Conserved strings in an Ising model with transverse fields on some sites on a graph of six sites and nine bonds

Each site has a spin ½ with Pauli matrices X, Y, Z, and a string is a product of these. Find the lowest eigenvalue E₀, and the next, of
  (a) H = −Z₁Z₂ − Z₂Z₃ − Z₂Z₄ − 3Z₂Z₅ − Z₃Z₄ − 3Z₃Z₅ − 3Z₄Z₅ − Z₄Z₆ − Z₅Z₆ − X₁ − 3X₆
  (b) H = Z₁Z₂ + Z₂Z₃ + Z₂Z₄ + Z₂Z₅ + Z₃Z₄ + Z₃Z₅ + Z₄Z₅ + Z₄Z₆ + Z₅Z₆ − 3X₁ − 3X₅
  (c) H = −2Z₁Z₂ − 4Z₂Z₃ − 4Z₂Z₄ − 4Z₂Z₅ − Z₃Z₄ − Z₃Z₅ − 4Z₄Z₅ − 2Z₄Z₆ − 2Z₅Z₆ − 2X₅

Lower bounds are rounded down. Percentages come from the rounded numbers as printed.

(a) A sum Σ aP of mutually anticommuting strings squares to Σ a², so it is at least −√(Σ a²). Splitting the terms into such groups,
  −X₁ − Z₁Z₂ ≥ −√(1 + 1) = −√2
  −3X₆ − Z₄Z₆ ≥ −√(9 + 1) = −√10
  −Z₂Z₃ − Z₂Z₄ − Z₃Z₄ − 3Z₂Z₅ − 3Z₃Z₅ − 3Z₄Z₅ − Z₅Z₆ ≥ −13 (term by term)
and E₀ ≥ −13 − √2 − √10 ≥ −17.5765.

The independent strings q₁ = Z₂Z₃, q₂ = Z₂Z₄ and q₃ = Z₂Z₅ commute with each other and with every term, so each can be set to ±1. Since Z₅Z₆ = q₂q₃·Z₄Z₆, Z₂Z₃ = q₁, Z₂Z₄ = q₂, Z₂Z₅ = q₃, Z₃Z₄ = q₁q₂, Z₃Z₅ = q₁q₃, Z₄Z₅ = q₂q₃,
  H = −q₁ − q₂ − 3q₃ − q₁q₂ − 3q₁q₃ − 3q₂q₃ − Z₁Z₂ − X₁ + (−1 − q₂q₃)Z₄Z₆ − 3X₆.
Here Z₁Z₂ and X₁ anticommute, and Z₄Z₆ and X₆ anticommute, while the two groups commute. In a sector both groups and their product are traceless, so each gives a square root with either sign.

Each row is a sector. Its lowest level is the constant, if any, minus the length of each vector of coefficients.
q₁ q₂ q₃ | constant | coefficients of Z₁Z₂, X₁ | coefficients of Z₄Z₆, X₆ | lowest level
+ + + | −12 | (−1, −1) | (−2, −3) | −12 − √2 − √13 ≈ −17.020
+ + − | 6 | (−1, −1) | (0, −3) | 3 − √2 ≈ 1.586
+ − + | −2 | (−1, −1) | (0, −3) | −5 − √2 ≈ −6.414
+ − − | 4 | (−1, −1) | (−2, −3) | 4 − √2 − √13 ≈ −1.020
− + + | −2 | (−1, −1) | (−2, −3) | −2 − √2 − √13 ≈ −7.020
− + − | 4 | (−1, −1) | (0, −3) | 1 − √2 ≈ −0.414
− − + | 4 | (−1, −1) | (0, −3) | 1 − √2 ≈ −0.414
− − − | −2 | (−1, −1) | (−2, −3) | −2 − √2 − √13 ≈ −7.020

Each choice of the q's and of the roots' signs holds two states. So E₀ = −12 − √2 − √13 ≈ −17.0198, with two states. The next level is −12 + √2 − √13, from a positive root in the row (+ + +), and the gap is 2√2 ≈ 2.8284. The first bound was 3.3% too low.

(b) Grouping the terms,
  −3X₁ + Z₁Z₂ ≥ −√(9 + 1) = −√10
  −3X₅ + Z₂Z₅ ≥ −√(9 + 1) = −√10
  Z₂Z₃ + Z₂Z₄ + Z₃Z₄ + Z₃Z₅ + Z₄Z₅ + Z₄Z₆ + Z₅Z₆ ≥ −7 (term by term)
and E₀ ≥ −7 − 2√10 ≥ −13.3246.

The independent strings q₁ = Z₂Z₃, q₂ = Z₂Z₄ and q₃ = Z₂Z₆ commute with each other and with every term, so each can be set to ±1. Since Z₃Z₅ = q₁·Z₂Z₅, Z₄Z₅ = q₂·Z₂Z₅, Z₅Z₆ = q₃·Z₂Z₅, Z₂Z₃ = q₁, Z₂Z₄ = q₂, Z₃Z₄ = q₁q₂, Z₄Z₆ = q₂q₃,
  H = q₁ + q₂ + q₁q₂ + q₂q₃ + Z₁Z₂ − 3X₁ + (1 + q₁ + q₂ + q₃)Z₂Z₅ − 3X₅.
Here Z₁Z₂ and X₁ anticommute, and Z₂Z₅ and X₅ anticommute, while the two groups commute. In a sector both groups and their product are traceless, so each gives a square root with either sign.

q₁ q₂ q₃ | constant | coefficients of Z₁Z₂, X₁ | coefficients of Z₂Z₅, X₅ | lowest level
+ + + | 4 | (1, −3) | (4, −3) | −1 − √10 ≈ −4.162
+ + − | 2 | (1, −3) | (2, −3) | 2 − √10 − √13 ≈ −4.768
+ − + | −2 | (1, −3) | (2, −3) | −2 − √10 − √13 ≈ −8.768
+ − − | 0 | (1, −3) | (0, −3) | −3 − √10 ≈ −6.162
− + + | 0 | (1, −3) | (2, −3) | −√10 − √13 ≈ −6.768
− + − | −2 | (1, −3) | (0, −3) | −5 − √10 ≈ −8.162
− − + | −2 | (1, −3) | (0, −3) | −5 − √10 ≈ −8.162
− − − | 0 | (1, −3) | (−2, −3) | −√10 − √13 ≈ −6.768

Each choice of the q's and of the roots' signs holds two states. So E₀ = −2 − √10 − √13 ≈ −8.7678, with two states. The next level is −5 − √10, and the gap is −3 + √13 ≈ 0.6056. The first bound was 52% too low.

(c) Grouping the terms,
  −2X₅ − 4Z₂Z₅ ≥ −√(4 + 16) = −2√5
  −2Z₁Z₂ − 4Z₂Z₃ − 4Z₂Z₄ − Z₃Z₄ − Z₃Z₅ − 4Z₄Z₅ − 2Z₄Z₆ − 2Z₅Z₆ ≥ −20 (term by term)
and E₀ ≥ −20 − 2√5 ≥ −24.4722.

The independent strings q₁ = Z₁Z₂, q₂ = Z₂Z₃, q₃ = Z₂Z₄ and q₄ = Z₂Z₆ commute with each other and with every term, so each can be set to ±1. Since Z₃Z₅ = q₂·Z₂Z₅, Z₄Z₅ = q₃·Z₂Z₅, Z₅Z₆ = q₄·Z₂Z₅, Z₁Z₂ = q₁, Z₂Z₃ = q₂, Z₂Z₄ = q₃, Z₃Z₄ = q₂q₃, Z₄Z₆ = q₃q₄,
  H = −2q₁ − 4q₂ − 4q₃ − q₂q₃ − 2q₃q₄ + (−4 − q₂ − 4q₃ − 2q₄)Z₂Z₅ − 2X₅.
Here Z₂Z₅ and X₅ anticommute. In a sector their sum is traceless, and gives a square root with either sign.

q₁ q₂ q₃ q₄ | constant | coefficients of Z₂Z₅, X₅ | lowest level
+ + + + | −13 | (−11, −2) | −13 − 5√5 ≈ −24.180
+ + + − | −9 | (−7, −2) | −9 − √53 ≈ −16.280
+ + − + | 1 | (−3, −2) | 1 − √13 ≈ −2.606
+ + − − | −3 | (1, −2) | −3 − √5 ≈ −5.236
+ − + + | −3 | (−9, −2) | −3 − √85 ≈ −12.220
+ − + − | 1 | (−5, −2) | 1 − √29 ≈ −4.385
+ − − + | 7 | (−1, −2) | 7 − √5 ≈ 4.764
+ − − − | 3 | (3, −2) | 3 − √13 ≈ −0.606
− + + + | −9 | (−11, −2) | −9 − 5√5 ≈ −20.180
− + + − | −5 | (−7, −2) | −5 − √53 ≈ −12.280
− + − + | 5 | (−3, −2) | 5 − √13 ≈ 1.394
− + − − | 1 | (1, −2) | 1 − √5 ≈ −1.236
− − + + | 1 | (−9, −2) | 1 − √85 ≈ −8.220
− − + − | 5 | (−5, −2) | 5 − √29 ≈ −0.385
− − − + | 11 | (−1, −2) | 11 − √5 ≈ 8.764
− − − − | 7 | (3, −2) | 7 − √13 ≈ 3.394

Each choice of the q's and of the roots' signs holds two states. So E₀ = −13 − 5√5 ≈ −24.1803, with two states. The next level is −9 − 5√5, and the gap is 4. The first bound was 1.2% too low.